Young-diagram inequalities for the SU(3) double comb

For each n ∈ ℤ, the sites aₙ, bₙ and cₙ have three states (colours), P swaps two sites, and

H = Σₙ [P(bₙ, bₙ₊₁) + 2 [P(aₙ, bₙ) + P(bₙ, cₙ)]].

Bound the ground-state energy per cell, e, in exact rationals.

Bounds and percentage ranges are rounded outwards (lower ends down, upper ends up), but values after ≈ are rounded to the nearest. The gap and percentages come from the printed bounds.

Averaged over n, let x = ⟨P(bₙ, bₙ₊₁)⟩ and y = ⟨P(aₙ, bₙ) + P(bₙ, cₙ)⟩/2, so that e = x + 4y. A block here is two groups of sites, with one coupling inside each and one between them. The sum P(A) of all swaps in a group equals Σ(column − row) over the boxes of its Young diagram, which has at most three rows and is written by row lengths. The swaps across are P(A; B) = P(A ∪ B) − P(A) − P(B), and α⊗β → γ gives the diagrams of A, B and A ∪ B. A block's lowest level, averaged over its images under the lattice's symmetries, is a linear inequality on the means, and a linear program combines these.

Single bonds give x ≥ −1 and y ≥ −1, so e ≥ −1 − 4 = −5. Such blocks of three gain nothing in x and y alone.

Blocks of four sites:
- P(a₁, c₁, b₂; b₁) is least for [21]⊗[1] → [211], at −2 − 0 = −2, so x + 2y ≥ −2 (the last optimum had −3).
Then e = (x + 2y) + 2y ≥ −2 − 2 = −4. An optimal point is x = 0, y = −1. Such blocks of five or six gain nothing in x and y alone.

All two-group blocks of up to six among seven consecutive sites (ordered a₁, b₁, c₁, a₂, …), with 10 unknowns, stay at −4.

From above, take products of antisymmetrized blocks. A swap is −1 inside one, and between blocks its mean is the chance of equal colours. Periods of 1, 2, 3 and 4 cells were searched.
- Single sites, repeated every two cells: give colour 1 to a₁, c₁, a₂, c₂, colour 2 to b₁ and colour 3 to b₂. Then x = 0 and y = 0, so e ≤ 0.
- Pairs, repeated every two cells: antisymmetrize b₁c₁ in colours {1, 2} and b₂c₂ in colours {2, 3}; give colour 1 to a₂ and colour 3 to a₁. Then x = 1/4 and y = (2×0 − 2×1)/4 = −1/2, so e ≤ −7/4 = −1.75.
- Up to three sites, repeated every cell: antisymmetrize a₁b₁c₁ in a singlet. Then x = 1/3 and y = −1, so e ≤ −11/3 ≈ −3.6667.

Numerically, weighted clusters of 9 sites certify e ≥ −3.7482 (1 s for the best cluster tried), and a matrix-product state of bond dimension 32 certifies e ≤ −3.7441 (3 s). The gap between the rational bounds −4 and −11/3 is 0.333, about 6.2% of the best upper bound's depth below the infinite-temperature energy of 5/3. By the numerical bounds, the rational lower bound's own error is 75 to 77% of that gap.

The matrix-product state has x = 0.176 and y = −0.980 (uncertified). Its excess over −4 is the sum of each inequality's slack times its multiplier:

inequality | slack | multiplier | product
x + 2y ≥ −2 | 0.216 | 1 | 0.216
y ≥ −1 | 0.020 | 2 | 0.040

These products, from the rounded means, add up to 0.256.

With coupling J on the y bonds, e = x + 2Jy. Other blocks then matter too:
- P(b₁, a₂, b₃; b₂) is least for [21]⊗[1] → [211], at −2 − 0 = −2, so 2x + y ≥ −2.
- P(b₁, a₂, c₂, b₃; b₂) is least for [22]⊗[1] → [221], at −2 − 0 = −2, tied with [31]⊗[1] → [311], so x + y ≥ −1.

J | optimal x, y | e ≥
0 to 1/2 | −1, 0 | −1
1/2 to 4 | 0, −1 | −2J